Tangent bounds for a 2D quantum dot with 16 electrons (8 up, 8 down) at coupling 2

In the 2D continuum and in oscillator units, 16 electrons (8 up, 8 down) have H = Σ (pᵢ² + rᵢ²)/2 + Σ 2/rᵢⱼ, with 120 pairs. Bound the lowest energy E.

Final and intermediate bounds are rounded outwards (lower ones down, upper ones up), with their coefficients rounded in the safe direction. Gaps come from the printed bounds.

1. No repulsion. The shells hold 1, 2, 3, 2 up and 1, 2, 3, 2 down, with 28 quanta in all, so E ≥ 28 + 16 = 44.

2. One tangent. 1/r is convex in r², so 1/r ≥ 3/(2d) − r²/(2d³) for any d > 0, which leaves a solvable oscillator. The sum of rᵢⱼ² is the particle number times the sum of squared distances from the centre of mass, so only the relative modes soften, to a frequency Ω. Here Ω² = 1 − 32/d³ and the constant is 360/d. Filling shells, the relative modes give at least 43Ω. At and near the optimized d:
d = 3.46: Ω = √(1 − 32/3.46³) ≥ 0.4769 and E ≥ 1 + 43·0.4769 + 360/3.46 ≥ 125.55
d = 4.3: Ω = √(1 − 32/4.3³) ≥ 0.7729 and E ≥ 1 + 43·0.7729 + 360/4.3 ≥ 117.95

3. A determinant. Fill the unit oscillator's orbitals, labelled by right and left circular quanta: (0,0) (1,0) (0,1) (2,0) (1,1) (0,2) (3,0) (0,3) for both spins. The pair distribution follows from the form factors ⟨a|e^(ik·r)|b⟩, quoted without e^(−x/2), where x = k²/2. Each mode contributes the Laguerre polynomial Lₙ(y) on the diagonal, and the squared modulus (m!/n!)y^(n−m)[Lₘ^(n−m)(y)]² between m < n quanta, with y = x/2.
The diagonal form factors sum to 16 − 14x + 5x²/2 − x³/12, whose square is 256 − 448x + 276x² − 218x³/3 + 103x⁴/12 − 5x⁵/12 + x⁶/144.
Exchange removes the sum of all squared moduli, 8 + 11x²/2 − x³ + 23x⁴/96 + x⁵/96 + x⁶/576 (each spin).
Halving the rest, Σ⟨e^(ik·rᵢⱼ)⟩ = (120 − 224x + 265x²/2 − 106x³/3 + 389x⁴/96 − 7x⁵/32 + x⁶/576)e^(−x). By Fourier transformation, xʲe^(−x) adds to ⟨rˢ⟩ the Gaussian's value times (−s/2)(1 − s/2)…(j − 1 − s/2).
In Σ⟨1/rᵢⱼ⟩ the powers of x count as 1, 1/2, 3/4, 15/8, … times √(π/2), which gives (120 − 112 + 795/8 − 265/4 + 13615/512 − 6615/1024 + 1155/4096)·√(π/2) ≤ 77.128.
No particle can lose a quantum, so the centre of mass is in its ground state, and the relative motion has the oscillator energy 28 + 15 = 43, half of it kinetic.

4. The upper bound. Stretching only the relative coordinates by t gives ⟨H⟩ ≤ 1 + 43/(2t²) + 43t²/2 + 154.26/t. At t = 1.61, E ≤ 160.84.

Result: 125.55 ≤ E ≤ 160.84. The gap is 30.2% of the trial energy's rise above step 1, 116.84. The trial state's pairs have an rms distance of 1.61·√(16·43/120) ≈ 3.86 and a mean 1/r of 0.399, where step 2's tangent at d = 3.46 credits them with 0.254.

The single tangent and the same determinant at other couplings, with gaps relative to the upper bound's rise above 44:
Coupling 0.4: 62.999 ≤ 1 + 43·√(1 − 6.4/2.66³) + 72/2.66 ≤ E ≤ 1 + (43/2)(1.16² + 1/1.16²) + 30.8512/1.16 ≤ 72.505, a gap of 33.3%
Coupling 1.2: 96.31 ≤ 1 + 43·√(1 − 19.2/3.1³) + 216/3.1 ≤ E ≤ 1 + (43/2)(1.42² + 1/1.42²) + 92.5536/1.42 ≤ 120.20, a gap of 31.4%
Coupling 3: 158.40 ≤ 1 + 43·√(1 − 48/3.84³) + 540/3.84 ≤ E ≤ 1 + (43/2)(1.8² + 1/1.8²) + 231.384/1.8 ≤ 205.85, a gap of 29.3%
Coupling 5: 216.31 ≤ 1 + 43·√(1 − 80/4.44³) + 900/4.44 ≤ E ≤ 1 + (43/2)(2.1² + 1/2.1²) + 385.64/2.1 ≤ 284.33, a gap of 28.3%
Coupling 10: 336.6 ≤ 1 + 43·√(1 − 160/5.5³) + 1800/5.5 ≤ E ≤ 1 + (43/2)(2.6² + 1/2.6²) + 771.28/2.6 ≤ 446.2, a gap of 27.3%

Second case. 16 electrons (8 up, 8 down) have H = Σ (pᵢ² + rᵢ²)/2 + Σ 1/(4rᵢⱼ), with 120 pairs.

1. No repulsion. As in the last case.

2. One tangent. Here Ω² = 1 − 4/d³ and the constant is 45/d. Filling shells, the relative modes give at least 43Ω. At and near the optimized d:
d = 2.3: Ω = √(1 − 4/2.3³) ≥ 0.8192 and E ≥ 1 + 43·0.8192 + 45/2.3 ≥ 55.790
d = 2.56: Ω = √(1 − 4/2.56³) ≥ 0.8726 and E ≥ 1 + 43·0.8726 + 45/2.56 ≥ 56.099
d = 3.2: Ω = √(1 − 4/3.2³) ≥ 0.9369 and E ≥ 1 + 43·0.9369 + 45/3.2 ≥ 55.349

3. A determinant. As in the last case.

4. The upper bound. Stretching only the relative coordinates by t gives ⟨H⟩ ≤ 1 + 43/(2t²) + 43t²/2 + 19.282/t. At t = 1.106, E ≤ 62.310.

Result: 56.099 ≤ E ≤ 62.310. The gap is 33.9% of the trial energy's rise above step 1, 18.31. The trial state's pairs have an rms distance of 1.106·√(16·43/120) ≈ 2.65 and a mean 1/r of 0.581, where step 2's tangent at d = 2.56 credits them with 0.377.

The single tangent and the same determinant at other couplings, with gaps relative to the upper bound's rise above 44:
Coupling 0.05: 46.4872 ≤ 1 + 43·√(1 − 0.8/2.4³) + 9/2.4 ≤ E ≤ 1 + (43/2)(1.02² + 1/1.02²) + 3.8564/1.02 ≤ 47.8146, a gap of 34.8%
Coupling 0.15: 51.36 ≤ 1 + 43·√(1 − 2.4/2.5³) + 27/2.5 ≤ E ≤ 1 + (43/2)(1.07² + 1/1.07²) + 11.5692/1.07 ≤ 55.207, a gap of 34.3%
Coupling 0.375: 61.867 ≤ 1 + 43·√(1 − 6/2.64³) + 67.5/2.64 ≤ E ≤ 1 + (43/2)(1.15² + 1/1.15²) + 28.923/1.15 ≤ 70.842, a gap of 33.4%
Coupling 0.625: 72.907 ≤ 1 + 43·√(1 − 10/2.8³) + 112.5/2.8 ≤ E ≤ 1 + (43/2)(1.24² + 1/1.24²) + 48.205/1.24 ≤ 86.917, a gap of 32.6%
Coupling 1.25: 98.23 ≤ 1 + 43·√(1 − 20/3.1³) + 225/3.1 ≤ E ≤ 1 + (43/2)(1.43² + 1/1.43²) + 96.41/1.43 ≤ 122.90, a gap of 31.3%